Relaxation rate of a facilitated spin chain with a softened constraint

In equilibrium the sites of an infinite chain independently hold 0 or 1, with probabilities 2/3 and 1/3. Site i is redrawn at rate 1 if at least one of the sets {i − 1, i + 3} and {i + 1, i + 3} holds only 1's, and at rate 1/20 otherwise. Bound the generator's gap Δ.

All bounds are rounded outwards (lower ones down, upper ones up). The percentage width comes from the printed bounds.

Minus the generator is H = Σhᵢ, where hᵢ = g(1 − average over site i), and the rate g depends on the context, which is written with a dot for that site. Comparison with independent sites gives Δ ≥ 1/20.

On 2 free sites (in parentheses) between fixed ones, the slowest blocks of H are
0(00,01,10,11)000 (and 3 more with this spectrum): [[2,−1,−1,0], [−2,3,0,−1], [−2,0,3,−1], [0,−2,−2,4]]/60, eigenvalues 0, 1/20 (×2), 1/10
0(00,01,10,11)001 (and 3 more with this spectrum): [[2,−1,−1,0], [−2,3,0,−1], [−2,0,22,−20], [0,−2,−40,42]]/60, characteristic polynomial x(20x − 1)(600x² − 660x + 41), eigenvalues 0, 1/20, (33 − √843)/60, (33 + √843)/60
0(00,01,10,11)011: [[2,−1,−1,0], [−2,22,0,−20], [−2,0,22,−20], [0,−40,−40,80]]/60, characteristic polynomial x(30x − 11)(30x² − 52x + 3), eigenvalues 0, (26 − √586)/30, 11/30, (26 + √586)/30
0(00,01,10,11)101 (and 3 more with this spectrum): [[21,−20,−1,0], [−40,41,0,−1], [−2,0,22,−20], [0,−2,−40,42]]/60, eigenvalues 0, 1/20, 1, 21/20
0(00,01,10,11)111 (and 1 more with this spectrum): [[21,−20,−1,0], [−40,60,0,−20], [−2,0,22,−20], [0,−40,−40,80]]/60, characteristic polynomial x(x − 1)(60x² − 123x + 25), eigenvalues 0, 0.229, 1, 1.82

On 3 free sites, the slowest blocks of H are
0(000,001,010,011,100,101,110,111)000 (and 1 more with this spectrum): [[3,−1,−1,0,−1,0,0,0], [−2,4,0,−1,0,−1,0,0], [−2,0,4,−1,0,0,−1,0], [0,−2,−2,5,0,0,0,−1], [−2,0,0,0,4,−1,−1,0], [0,−2,0,0,−2,5,0,−1], [0,0,−2,0,−2,0,5,−1], [0,0,0,−2,0,−2,−2,6]]/60, eigenvalues 0, 1/20 (×3), 1/10 (×3), 3/20
0(000,001,010,011,100,101,110,111)001 (and 2 more with this spectrum): [[3,−1,−1,0,−1,0,0,0], [−2,4,0,−1,0,−1,0,0], [−2,0,23,−20,0,0,−1,0], [0,−2,−40,43,0,0,0,−1], [−2,0,0,0,4,−1,−1,0], [0,−2,0,0,−2,5,0,−1], [0,0,−2,0,−2,0,24,−20], [0,0,0,−2,0,−2,−40,44]]/60, characteristic polynomial x(20x − 1)²(10x − 1)(600x² − 660x + 41)(1200x² − 1440x + 151), eigenvalues 0, 1/20 (×2), (33 − √843)/60, 1/10, (36 − √843)/60, …

Upper bounds. A test function Σₓe^(ikx)uₓ gives Δ ≤ f/S, its Dirichlet form over its variance, per site. Below, [w] is 1 where the string w occurs and 0 elsewhere. For u = [0000] at k = 0, f sums probability × rate × |change|² over one direction of each move that contributes: 000(1→0)000 64/2187 × 1/30 × 16; 000(1→0)001 32/2187 × 1/30 × 9; 000(1→0)01 16/729 × 1/30 × 4; 000(1→0)100 32/2187 × 1/30 × 1; 000(1→0)101 16/2187 × 2/3 × 1; 000(1→0)110 16/2187 × 1/30 × 1; 000(1→0)111 8/2187 × 2/3 × 1; 100(1→0)000 32/2187 × 1/30 × 9; 100(1→0)001 16/2187 × 1/30 × 4; 100(1→0)01 8/729 × 1/30 × 1; 10(1→0)000 16/729 × 1/30 × 4; 10(1→0)001 8/729 × 1/30 × 1; 1(1→0)000 8/243 × 1/30 × 1. S is the Fourier sum of the covariances at all distances, and both come from unrounded values. The best few distinct bounds from each length of string, with k the best multiple of π/2 or π/3 for each u:
u | mean | covariance at distance 0, 1, … | k | S | f | Δ ≤
[0] | 2/3 | 2/9 | 0 | 2/9 | 61/1215 | 61/270
[00] | 4/9 | 20/81, 8/81 | 0 | 4/9 | 68/1215 | 17/135
[01] | 2/9 | 14/81, −4/81 | 0 | 2/27 | 17/1215 | 17/90
[000] | 8/27 | 152/729, 80/729, 32/729 | 0 | 376/729 | 194/3645 | 97/940
[001] | 4/27 | 92/729, −16/729, −16/729 | π/3 | 92/729 | 22/729 | 11/46
[0000] | 16/81 | 1040/6561, 608/6561, 320/6561, 128/6561 | 0 | 3152/6561 | 0.0411 | 0.0856
[00000] | 32/243 | 0.114, 0.0704, 0.0412, 0.0217, … | 0 | 0.398 | 0.0366 | 0.0920
[000000] | 64/729 | 0.0801, 0.0508, 0.0313, 0.0183, … | 0 | 0.308 | 0.0310 | 0.101
Optimizing u on 2, 3, 7, 9 sites (2, 4, 64, 256 parameters, 0.5 s) gives Δ ≤ 0.111, 0.0929, 0.0688, 0.0682 at k = 0.

Lower bounds. Let εₘ be the least nonzero level of m consecutive terms with the worst fixed boundary. Terms more than 3 apart commute, so their products are ≥ 0, and ‖h‖ ≤ 1. Squaring the block and adding its translates, as Knabe did, then gives Δ ≥ (mεₘ − 3²)/(m − 3), which no length below makes positive. More flexibly, a semidefinite program makes Σᵢⱼhᵢhⱼ/(m − |i − j|) − γΣhᵢ/m + Y⊗1 − 1⊗Y ≥ 0 on the block, where Y acts on the excited states of m − 1 terms, within each class of strings that they connect. Over all translates Y cancels and only distant products are missing, so H² ≥ γH and Δ ≥ γ.
m | largest matrix | εₘ ≥ | that boundary | unknowns in Y | γ | seconds
4 | 16 | 1/20 | 0…000 | 448 | fails (≈ −0.23) | 0.1
5 | 32 | 1/20 | 0…000 | 1920 | fails (≈ −0.077) | 2
6 | 64 | 1/20 | 0…000 | 7936 | fails (≈ −0.047) | 73
7 | 128 | 0.049999 | 0…000 | – | not run | 0.1
8 | 256 | 0.049999 | 0…000 | – | not run | 0.5

So 1/20 ≤ Δ ≤ 0.0682, a width of 27% of the upper bound.